Enclosing the natural occupation numbers of 6-thioguanine

6-Thioguanine, C₅H₅N₅S, has the SMILES Nc1nc2[nH]cnc2c(=S)[nH]1, whose order numbers its heavy atoms. It is held planar, with these (y, z) in Å: N1 (0.41, −2.87), C2 (0.15, −1.53), N3 (1.15, −0.68), C4 (0.72, 0.60), N5 (1.51, 1.72), C6 (0.66, 2.81), N7 (−0.60, 2.47), C8 (−0.60, 1.09), C9 (−1.67, 0.17), S10 (−3.28, 0.41), N11 (−1.17, −1.16), H on N1 (1.38, −3.15), H on N1 (−0.31, −3.57). The other hydrogens lie on the outer bisectors, with N–H = 1.01 Å and C–H = 1.09 Å. Ĥ is the Coulomb Hamiltonian of 8 of its 14 valence π electrons (78 electrons in all are frozen) in 8 orbitals: π₄² π₅² π₆² π₇² of Hartree–Fock (RHF) in 6-31G, and the 4 virtual π combinations closest to the STO-3G space. Its rounded integrals define a finite-basis problem, not the continuum one. Energies are in mEh, with totals counted from E(RHF) = −861.779 Eh. The Fock levels are π₄ −458 (37% on N1), π₅ −421 (34% on N5), π₆ −370 (29% on S10), π₇ −284 (41% on S10), π₈ 148 (39% on C9), π₉ 187 (40% on C2), π₁₀ 276 (34% on C6) and π₁₁ 390 (28% on C8). Percentages are uncertified weights of orbitals on atoms and, below, of vectors in excitations i → a of the RHF determinant (only the largest are listed).

ψ is the lowest of 1764 ¹A′ states (in Cs), and n₁ ≥ … ≥ n₈ are the eigenvalues of its spin-summed one-electron density matrix. Given sharp floors L under its energy and β under the next level, bound them from the energies E and occupations of trial states φ: the normalized Møller–Plesset wavefunctions through a given order. Bounds are rounded outwards. Widths are taken from the printed bounds; other table entries, intermediate steps and diagnostics use unrounded values.

As an exception, sums of occupations come from their rounded bounds. The margin (±) from Weyl's inequality is rounded up.

The second ¹A′ level (69% π₇ → π₈), rounded down, is β = 182. A verified Cholesky factorization of Ĥ − β plus a rank-one term proves that only ψ lies below it (this step needs the whole matrix, and is not timed below). A converged Temple bound gives L ≈ −49.3371. By Eckart, the angle between φ and ψ has sin²θ ≤ (E − L)/(β − L). Half of any orbital's occupation is a probability, sin²α, and no measurement separates two states by more than their angle, so α moves by at most θ. By min–max this holds for each n_k.

Order 2 lies 1.3787 above L, so θ ≤ arcsin √(1.3787/231.337) ≈ 0.07728. Its n₅ = 0.0358 has α = 0.1341, so ψ's lies between 2 sin²(0.1341 − θ) and 2 sin²(0.1341 + θ), in [0.006, 0.089]. Its n₄ = 1.9592 has α = 1.4274, so ψ's lies between 2 sin²(1.4274 − θ) and 2 sin²(1.4274 + θ), in [1.904, 1.992]. Weyl's inequality with the trace distance gives only n₅ = 0.0358 ± 0.155, which does not even prove it positive. The last column divides by the uncertified true n₅ = 0.0469.
φ | dimension | ms to find φ | E − L | θ ≤ | true θ (uncertified) | n₄ of φ | of ψ | n₅ of φ | of ψ | width/n₅
RHF | 1 | <0.1 | 49.3 | 0.481 | 0.25 | 2 | [1.573, 2] | 0 | [0, 0.427] | 9.1
order 1 | 153 | 2 | 6.65 | 0.171 | 0.10 | 1.9757 | [1.846, 2] | 0.0207 | [0, 0.145] | 3.1
order 2 | 1195 | 5 | 1.38 | 0.0773 | 0.051 | 1.9592 | [1.904, 1.992] | 0.0358 | [0.006, 0.089] | 1.8
order 3 | 1747 | 7 | 0.343 | 0.0386 | 0.026 | 1.9521 | [1.925, 1.973] | 0.0424 | [0.023, 0.068] | 0.96
order 4 | 1764 | 9 | 0.0926 | 0.0201 | 0.014 | 1.9494 | [1.936, 1.962] | 0.0450 | [0.033, 0.058] | 0.53
order 6 | 1764 | 13 | 0.00718 | 0.00558 | 0.0037 | 1.9479 | [1.9443, 1.9515] | 0.0465 | [0.0432, 0.0500] | 0.14
order 8 | 1764 | 17 | 0.000541 | 0.00153 | 0.00099 | 1.9476 | [1.9466, 1.9487] | 0.0468 | [0.0458, 0.0478] | 0.043

With order 8's θ ≤ 0.00153:
occupation | φ's natural orbital | in φ | α | in ψ
n₁ | 67% π₄ | 1.9833 | 1.4792 | [1.9827, 1.9839]
n₂ | 95% π₅ | 1.9778 | 1.4651 | [1.9771, 1.9784]
n₃ | 45% π₇ | 1.9703 | 1.4487 | [1.9695, 1.9711]
n₄ | 55% π₇ | 1.9476 | 1.4083 | [1.9466, 1.9487]
n₅ | 38% π₈ | 0.0468 | 0.1536 | [0.0458, 0.0478]
n₆ | 56% π₈ | 0.0329 | 0.1287 | [0.0321, 0.0338]
n₇ | 69% π₉ | 0.0260 | 0.1143 | [0.0253, 0.0268]
n₈ | 84% π₁₁ | 0.0153 | 0.0875 | [0.0147, 0.0159]

The weak occupations, from n₅ on, add up to [0.1179, 0.1243], while 8 less the others gives [0.1179, 0.1241]. Between 0.02 and 1.98, a common rule for choosing active orbitals, lie n₂ to n₇, and provably no others. Lowering L by 0.1 would widen n₅ to [0.035, 0.061], by 1 to [0.015, 0.095] and by 10 to [0, 0.247].